Sturmian bounds for LiH₁₄¹⁶⁺ as a capped heptagonal antiprism

Nuclei 1–7 (charge 1) are at height z = 0.24, 0.69 from the z axis, at azimuths 0°, 360/7°, …, 2160/7°; nuclei 8–14 (charge 1) are at height z = −0.24, 0.69 from the z axis, at azimuths 180/7°, 540/7°, …, 2340/7°; nucleus 15 (charge 3) is at (0,0,0.84). They are held fixed. An electron in ℝ³, at distances r₁, …, r₁₅ from them, has H = −½Δ − 1/r₁ − … − 1/r₁₄ − 3/r₁₅ in atomic units. We enclose its ground energy E.

Bounds are rounded outwards (lower ones down, upper ones up), and the ratios Mv/v up for E's lower bound and down for its upper one. Gaps and percentages of −E come from the printed bounds.

The point group C₇v makes the sites within {1–7} and {8–14} equivalent. The table gives the distances Rᵢⱼ, the potential of the other charges Zⱼ, and ⟨H⟩ (rounded up) in each nucleus's own 1s orbital. Distances, overlaps and matrices are shown rounded, but used unrounded.
site | to 1–7 | to 8–14 | to 15 | Σ Zⱼ/Rᵢⱼ | 1s energy
1 | 0.599 (×2), 1.08 (×2), 1.35 (×2) | 0.570 (×2), 0.985 (×2), 1.33 (×2), 1.46 | 0.914 | 17.7 | −12.2
8 | 0.570 (×2), 0.985 (×2), 1.33 (×2), 1.46 | 0.599 (×2), 1.08 (×2), 1.35 (×2) | 1.28 | 16.7 | −11.8
15 | 0.914 (×7) | 1.28 (×7) | – | 13.1 | −17.4
Site 15 gives E ≤ −17.4, and merging all 17 units of charge gives E ≥ −144.5.

In the inner product of −½Δ + k²/2, k/rᵢ = Σₙ Pᵢₙ/n, where Pᵢₙ projects on the n² Sturmians of shell n about site i (hydrogen orbitals, all with exponent k). So H ≥ −k²/2 exactly when K = Σ ZᵢPᵢₙ/n is at most k (Birman–Schwinger). Past shell N, replacing 1/n by 1/(N+1) raises K and gives a lower bound on E, while replacing it by 0 gives an upper bound. As Σₙ Pᵢₙ = 1, either leaves a finite matrix.

For N = 1, K ≤ 8.5 + ½Σ ZᵢPᵢ₁, and that sum's nonzero eigenvalues are those of Mᵢⱼ = S(Rᵢⱼ)Zⱼ, with the overlap S(R) = (1+kR)e^(−kR). For a positive v, the top one lies between the least and greatest (Mv)ᵢ/vᵢ (Collatz–Wielandt). At k = 10.1, S(0.570) = 0.021, S(0.599) = 0.017, S(0.914) = 0.0010, S(0.985) = 0.00052 and the rest are under 0.0005. Here are M, with its columns summed over equivalent sites, and a v:
M | 1–7 | 8–14 | 15 | v | Mv/v
1 | 1.034 | 0.044 | 0.003 | 1 | 1.081
8 | 0.044 | 1.034 | <0.001 | 1 | 1.078
15 | 0.007 | <0.001 | 3 | 1 | 3.008
So K ≤ 8.5 + 3.008/2 ≤ 10.1, and E ≥ −51.005.
For the upper bound, K ≥ Σ ZᵢPᵢ₁. At k = 3.65, S(0.570) = 0.385, S(0.599) = 0.358, S(0.914) = 0.154, S(0.985) = 0.126, S(1.08) = 0.096, S(1.28) = 0.053, S(1.33) = 0.045, S(1.35) = 0.044 and S(1.46) = 0.031. Here are M, with its columns summed over equivalent sites, and a v:
M | 1–7 | 8–14 | 15 | v | Mv/v
1 | 1.996 | 1.143 | 0.462 | 3 | 3.682
8 | 1.143 | 1.996 | 0.158 | 2 | 4.185
15 | 1.079 | 0.370 | 3 | 6 | 3.662
So K reaches 3.662 ≥ 3.65, and E ≤ −6.66125.

More shells, with k tuned, give these bounds in interval arithmetic. Only functions invariant under C₇v are needed, as the ground state is positive.
N | functions | tail 17/(N+1) | lower | upper | gap/(−E) | time
1 | 3 | 17/2 | −50.1 | −6.8 | 220% | 20 ms
2 | 11 | 17/3 | −29.5 | −11.4 | 92% | 10 ms
3 | 26 | 17/4 | −21.9 | −15.6 | 32% | 10 ms
4 | 50 | 17/5 | −20.1 | −18.3 | 9.2% | 20 ms
6 | 133 | 17/7 | −19.75 | −19.56 | 0.97% | 30 ms
8 | 277 | 17/9 | −19.704 | −19.633 | 0.36% | 90 ms
12 | 821 | 17/13 | −19.685 | −19.663 | 0.11% | 0.7 s
16 | 1816 | 1 | −19.6801 | −19.6703 | 0.050% | 3.7 s
From N = 8 to 16 the gap falls like N^−2.9. The upper bound passes site 15's −17.4 by N = 4. An uncertified Ritz calculation in 495 Gaussians gives −19.6755.

A cut only misprices the weight beyond it. Here, uncertified, are the N = 16 trial state's weights ⟨Pᵢₙ⟩ in percent, the Gaussians' ⟨1/rᵢ⟩ = −∂E/∂Zᵢ, and the same derivative of the N = 2 lower bound.
site | n=1 | 2 | 3 | 4 | 5 | 6 | n>6 | ⟨1/rᵢ⟩ | at N=2
1 | 6.6 | 21.9 | 33.4 | 25.8 | 8.9 | 1.5 | 1.9 | 1.36 | 2.55
8 | 3.4 | 13.9 | 27.3 | 29.6 | 17.9 | 4.7 | 3.2 | 1.15 | 2.54
15 | 20.0 | 25.2 | 28.6 | 20.0 | 5.3 | 0.4 | 0.5 | 1.77 | 7.63
So ⟨−½Δ⟩ ≈ −19.68 + 7×1.36 + 7×1.15 + 3×1.77 ≈ 3.2. Cutting only some sites from 12 shells to 2 drops the lower bound from −19.69 to −22.79 for {8–14} (16% of −E), −21.16 for {1–7} (7.5%) and −20.04 for {15} (1.8%).

Changing the charge of {8–14}, at N = 12:
charge | E
0.25 | [−14.238, −14.205]
0.5 | [−15.940, −15.908]
0.75 | [−17.749, −17.721]
1 | [−19.685, −19.663]
1.25 | [−21.756, −21.739]
1.5 | [−23.954, −23.938]
E is concave in it, with slope −7⟨1/r₈⟩. So the chords from 1 to 0.75 and 1.25 prove 1.0 ≤ ⟨1/r₈⟩ ≤ 1.20.